Cutting [4]triangulene into fragments: lower bounds in the Hubbard model

The molecule is C₃₃H₁₅, with the SMILES [CH]1C=CC2=CC3=C4C5=C6C(=CC7=C8C(=CC9=CC%10=CC=CC(=C3)C%10=C4C9=C86)[CH]C=C7)[CH]C1=C25. Its 33 carbons, numbered in that order, have one π orbital each, and the 42 bonds are 1–2–…–23, 24–25–26–27, 28–29–30, 31–32–33, 1–32, 4–33, 6–23, 7–25, 8–33, 9–27, 10–31, 12–30, 13–27, 14–28, 16–26, 18–24 and 22–24. The Hamiltonian is H = −t Σ hᵢⱼ + U Σ nᵢ↑nᵢ↓, where hᵢⱼ = Σσ (c†ᵢσ cⱼσ + h.c.) hops along a bond. Here t = 1 and U = 2, so energies are in units of t.

We bound E₀, the lowest energy of this finite lattice model with 33 π electrons, using interacting pieces of at most six atoms.

Bounds are rounded outwards (lower ones down, upper ones up), unless marked “about”. Gaps and percentages come from the printed numbers.

From above, the best determinant found, with Sᶻ = 3/2, gives −30.991 and a matrix-product state of bond dimension 300 gives E₀ ≤ −32.165, with a hopping energy of −44.4. For a lower bound, put xᵢ = nᵢ − 1 and qᵢ = xᵢ²/2. Since Σxᵢ = 0, the on-site terms equal 2Σqᵢ. If H is cut into pieces, E₀ is at least the sum of their lowest eigenvalues, each taken over all electron numbers N and spins S (Anderson's bound).

Start with the stars (an atom and its neighbours). Each term is shared equally among those of the 33 pieces that contain it. Like pieces share a row.

piece | how many | N, S | energy ≥
−(1/2)(h₁₂ + h₂₃) + (2/3)(q₁ + q₂ + q₃) | 3 | 3, 1/2 | −1.0513
−(1/2)(h₁₂ + h₁,₃₂) + (2/3)(q₁ + q₂) + (1/2)q₃₂ | 6 | 3, 1/2 | −1.0743
−(1/2)(h₁,₃₂ + h₃₁,₃₂ + h₃₂,₃₃) + (2/3)(q₁ + q₃₁) + (1/2)(q₃₂ + q₃₃) | 9 | 4, 1 | −1.3877
−(1/2)(h₄₅ + h₅₆) + (1/2)(q₄ + q₆) + (2/3)q₅ | 6 | 3, 1/2 | −1.0971
−(1/2)(h₄,₃₃ + h₈,₃₃ + h₃₂,₃₃) + (1/2)(q₄ + q₈ + q₃₂ + q₃₃) | 9 | 4, 1 | −1.4242

So E₀ ≥ −3×1.0513 − 6×1.0743 − 9×1.3877 − 6×1.0971 − 9×1.4242 = −41.4894. The pieces' ground states disagree: ⟨h₁,₃₂⟩ is 1.11 in {1, 31, 32, 33} but 1.41 in {1, 2, 32} (the symmetry-averaged trial state has 1.07), and ⟨q₇⟩ is 0.114 in {7, 8, 9, 33} but 0.222 in {6, 7, 8, 25} (the trial state has 0.197). Moving a little of a term to the piece where it contributes the higher energy raises the sum.

The next table tunes the shares, then adds a free-electron piece that spans the whole graph (its minimum is −Σ|one-electron levels|), and then lets overlapping pieces trade terms Sᵢ·Sⱼ, xᵢxⱼ and longer hops that cancel in the sum.

pieces | how many | atoms in each | equal | tuned | free piece | trades | gap/hopping energy | seconds
bonds | 42 | 2 | −69.14 | −69.11 | −43.82 | −43.82 | 26% | 1.4
stars | 33 | 3–4 | −41.49 | −37.69 | −37.39 | −37.14 | 11% | 3.1
connected triples | 69 | 3 | −47.31 | −45.17 | −39.77 | −39.69 | 17% | 5.7
hexagons | 10 | 6 | −41.52 | −41.49 | −38.05 | −37.89 | 13% | 7.9
connected sets of four | 132 | 4 | −47.63 | −37.34 | −37.08 | −36.32 | 9.4% | 20
bonds with all their neighbours | 42 | 4–6 | −41.45 | −36.73 | −36.49 | −34.64 | 5.6% | 32

For the bonds with all their neighbours, the three steps remove 51%, 3% and 20% of the equal shares' gap. The stars end above the hexagons, although the latter have up to six atoms. Without the free piece, the tuned bonds do worse than simply dropping U, which gives about −46.95.

Here is a whole certificate on the bonds with all their neighbours, with the shares from the column “free piece” rounded. Copies are images under the symmetries of H. A piece's slack is its mean in the symmetry-averaged trial state less its bound.

piece | copies | N, S | energy ≥ | slack
−0.37h₁₂ − 0.48h₂₃ − 0.12h₃₄ + 0.5q₁ + 1.03q₂ + 1.07q₃ − 0.14q₄ | 6 | 4, 0 | −0.865 | 0.096
−0.02h₁₂ − 0.13h₁,₃₂ − 0.11h₃₁,₃₂ − 0.09h₃₂,₃₃ + 0.26q₁ − 0.03q₂ + 0.08q₃₁ + 0.36q₃₂ + 0.03q₃₃ | 6 | 4, 1 or 6, 1 | −0.279 | 0.039
−0.19h₁,₃₂ − 0.07h₄,₃₃ − 0.08h₈,₃₃ − 0.2h₃₁,₃₂ − 0.25h₃₂,₃₃ + 0.08q₁ − 0.01q₄ + 0.01q₈ + 0.16q₃₁ + 0.71q₃₂ + 0.65q₃₃ | 6 | 5, 1/2 or 7, 1/2 | −0.594 | 0.093
−0.32h₁,₃₂ − 0.06h₁₀,₃₁ − 0.4h₃₁,₃₂ − 0.28h₃₂,₃₃ + 0.09q₁ − 0.07q₁₀ + 0.87q₃₁ + 1.13q₃₂ + 0.05q₃₃ | 6 | 4, 1 or 6, 1 | −0.841 | 0.112
−0.05h₄₅ − 0.28h₅₆ − 0.17h₆₇ − 0.22h₆,₂₃ − 0.05q₄ + 0.61q₅ + 0.74q₆ + 0.04q₇ + 0.13q₂₃ | 6 | 5, 1/2 | −0.568 | 0.095
−0.04(h₄,₃₃ + h₃₂,₃₃) − 0.11(h₇₈ + h₈₉) − 0.17h₈,₃₃ + 0.04(q₇ + q₉) + 0.54q₈ + 0.42q₃₃ | 3 | tie, 5 to 7 electrons | −0.336 | 0.075
−0.19(h₅₆ + h₆,₂₃) − 0.24h₆₇ − 0.08(h₇₈ + h₇,₂₅) + 0.15(q₅ + q₂₃) + 0.68q₆ + 0.64q₇ | 3 | tie, 5 to 7 electrons | −0.581 | 0.101
−0.06(h₆₇ + h₇,₂₅) − 0.22h₇₈ − 0.14h₈₉ − 0.15h₈,₃₃ − 0.01q₆ + 0.56q₇ + 0.71q₈ + 0.04q₉ + 0.01q₂₅ + 0.06q₃₃ | 6 | 5, 1/2 or 7, 1/2 | −0.453 | 0.094
−0.13(h₁₂ + h₂₃ + h₁₉,₂₀ + h₂₀,₂₁ + h₂₈,₂₉ + h₂₉,₃₀) − 0.24(h₁,₃₂ + h₃₄ + h₄₅ + h₁₁,₁₂ + h₁₂,₃₀ + h₁₄,₁₅ + h₁₄,₂₈ + h₁₇,₁₈ + h₁₈,₁₉ + h₂₁,₂₂ + h₂₂,₂₃ + h₃₁,₃₂) − 0.27(h₄,₃₃ + h₁₂,₁₃ + h₁₃,₁₄ + h₁₈,₂₄ + h₂₂,₂₄ + h₃₂,₃₃) − 0.25(h₅₆ + h₆,₂₃ + h₁₀,₁₁ + h₁₀,₃₁ + h₁₅,₁₆ + h₁₆,₁₇) − 0.3(h₆₇ + h₉,₁₀ + h₁₆,₂₆) − 0.39(h₇₈ + h₇,₂₅ + h₈₉ + h₉,₂₇ + h₂₅,₂₆ + h₂₆,₂₇) − 0.37(h₈,₃₃ + h₁₃,₂₇ + h₂₄,₂₅) | 1 | free | −12.194 | 0.680

So E₀ ≥ −6×0.865 − 6×0.279 − 6×0.594 − 6×0.841 − 6×0.568 − 3×0.336 − 3×0.581 − 6×0.453 − 12.194 = −36.545. The slacks of all copies add up to 4.382, which is this certificate's gap up to rounding, and 16% of that lies in the free piece. The best entry in the table of all the cuts gives −34.64 ≤ E₀ ≤ −32.165.